Lowest level of a quantum-well structure with 350 meV barriers

In this cross-section the outer rectangles reach to infinity. The inner columns are 4, 8 and 5 nm wide, and the inner rows, from the top, 3 and 8 nm high.

  1    2   [3]   4    5
 [6]  [7]  [8]  [9]  10
 11  [12] [13] [14]  15
 16  [17]  18   19   20

Brackets mark the well material, with V = 0 and effective mass m = 0.067. Elsewhere V = 350 meV and m = 0.1. Bound the lowest level E of −∇·c∇ + V in the plane, where c = (38.1/m) meV·nm², and its binding energy below the continuum of the quantum wells. Where is the coarse lower bound's slack?

Bounds, including those on the binding energy, are rounded outwards (lower ones down, upper ones up). Gaps and binding energies come from the printed bounds.

In meV and nm, c = 568.7 in the well and 381.0 outside. Motion along any one column or row costs at least that line's one-dimensional lowest level ε.

line | well widths | ε ≥
column 1, 6, 11, 16 | 3 nm | 147.6
column 2, 7, 12, 17 | unbounded | 0
column 3, 8, 13, 18 | unbounded | 0
column 4, 9, 14, 19 | 11 nm | 28.1
column 5, 10, 15, 20 | no well | 350
row 1, 2, 3, 4, 5 | 8 nm | 45.3
row 6, 7, 8, 9, 10 | unbounded | 0
row 11, 12, 13, 14, 15 | 17 nm | 13.8
row 16, 17, 18, 19, 20 | 4 nm | 110

The outermost lines put the continuum's edge between 45.3919 and 45.3920. With ε as the potential along the other axis, and the smaller c throughout, the adiabatic bound is E ≥ 12.7 by columns and 23.5 by rows. Hard walls around a 17×11 nm rectangle give E ≤ 568.7×410π²/34969 ≤ 65.9, too high to show binding.

Hersch's method gives each shared border its own number p, and adds p∫ψ² over that border to the energy on one side and −p∫ψ² on the other, which changes nothing in total. Each rectangle then separates into intervals with these Robin coefficients at their ends (c∂ψ/∂n + pψ = 0), and E is at least the lowest rectangle's level. The table gives each interval's two coefficients and its ground state, with rounded constants and coordinates measured within the rectangle, and adds up the exact levels, each rounded down.

rectangle | x ends: ground state | y ends: ground state | level ≥
1 | (open, −42): exp(0.110x) | (−344, open): exp(−0.903y) | 350 − 4.7 − 310.6 = 34.7
2 | (42, −288): cosh(0.759x + 0.15) | (−192, open): exp(−0.504y) | 350 − 219.3 − 96.8 = 33.9
3 | (288, 284): sin(0.270x + 0.49) | (−72, open): exp(−0.127y) | 41.3 − 9.2 = 32.1
4 | (−284, 100): cosh(0.746(5−x) + 0.37) | (−200, open): exp(−0.525y) | 350 − 212.0 − 105.0 = 33.0
5 | (−100, open): exp(−0.262x) | (−332, open): exp(−0.871y) | 350 − 26.3 − 289.4 = 34.3
6 | (open, −202): exp(0.355x) | (86, 344): cos(0.430y − 0.34) | −71.8 + 105.2 = 33.4
7 | (202, −98): sinh(0.112x + 0.33) | (−18, 192): cos(0.263y + 0.12) | −7.2 + 39.3 = 32.1
8 | (98, 90): cos(0.183x − 0.75) | (−20, 72): cos(0.154y + 0.22) | 19.1 + 13.5 = 32.6
9 | (−90, 370): sinh(0.0498(5−x) + 0.077) | (−32, 200): cos(0.245y + 0.23) | −1.5 + 34.2 = 32.7
10 | (−370, open): exp(−0.971x) | (−26, 332): sin(0.334(3−y) + 0.37) | 350 − 359.4 + 42.5 = 33.1
11 | (open, −336): exp(0.882x) | (36, −86): cosh(0.230y + 0.44) | 350 − 296.4 − 20.3 = 33.3
12 | (336, −62): sin(0.183x + 0.30) | (154, 18): sin(0.156y + 0.52) | 19.1 + 13.8 = 32.9
13 | (62, 60): cos(0.153x − 0.62) | (334, 20): sin(0.182y + 0.30) | 13.2 + 18.9 = 32.1
14 | (−60, 356): sin(0.142(5−x) + 0.22) | (364, 32): sin(0.195y + 0.30) | 11.4 + 21.5 = 32.9
15 | (−356, open): exp(−0.934x) | (228, 26): sin(0.198y + 0.32) | 350 − 332.7 + 14.9 = 32.2
16 | (open, −346): exp(0.908x) | (open, −36): exp(0.0945y) | 350 − 314.3 − 3.5 = 32.2
17 | (346, 90): sin(0.362x + 0.54) | (open, −154): exp(0.271y) | 74.4 − 41.8 = 32.6
18 | (−90, −28): cosh(0.252(8−x) − 0.30) | (open, −334): exp(0.877y) | 350 − 24.2 − 292.8 = 33.0
19 | (28, 262): sin(0.286(5−x) + 0.39) | (open, −364): exp(0.955y) | 350 + 31.1 − 347.8 = 33.3
20 | (−262, open): exp(−0.688x) | (open, −228): exp(0.598y) | 350 − 180.2 − 136.5 = 33.3

Hence E ≥ 32.1, set by rectangles 3, 7 and 13. Subdividing tightens this. Each row below uses the optimal p on its grid for the lower bound, and Rayleigh–Ritz with piecewise biquadratic functions for the upper one. Those end in exponential tails.

parts per inner side | per open side | numbers p | lower | upper | gap/binding | time
1 | 1 | 31 | 32.47 | 36.35 | 33% | 5 ms
2 | 2 | 142 | 33.18 | 33.68 | 4.2% | 20 ms
4 | 4 | 604 | 33.40 | 33.53 | 1.1% | 60 ms
8 | 8 | 2488 | 33.478 | 33.511 | 0.28% | 0.3 s
16 | 17 | 10676 | 33.5006 | 33.5087 | 0.068% | 3.1 s

It binds by 11.8832 to 11.8914 meV (the table divides by the first), where the adiabatic bound allows 21.9 and the certificate 13.3.

With undivided rectangles, the best p makes all 20 levels equal, and their Lagrange multipliers act as probabilities. On the best trial state the 20 inequalities have a total slack of 33.5087 − 32.47 ≈ 1.0. The shares, uncertified, are:

rectangle | multiplier | trial probability | slack
13 | 38.9% | 41.0% | 3.1%
8 | 17.8% | 18.2% | 7.6%
3 | 17.9% | 15.8% | 13.6%
14 | 8.9% | 9.2% | 0.9%
12 | 7.7% | 7.7% | 3.9%
9 | 3.2% | 3.0% | 5.3%
7 | 2.8% | 2.6% | 5.0%
4 | 0.5% | 0.5% | 25.1%
2 | 0.5% | 0.5% | 21.3%
18 | 0.4% | 0.4% | 5.8%
17 | 0.6% | 0.3% | 2.7%
11 | 0.2% | 0.3% | 2.9%
6 | 0.3% | 0.2% | 1.2%
1 | <0.1% | <0.1% | 0.5%
the other six together | 0.3% | 0.3% | 1.1%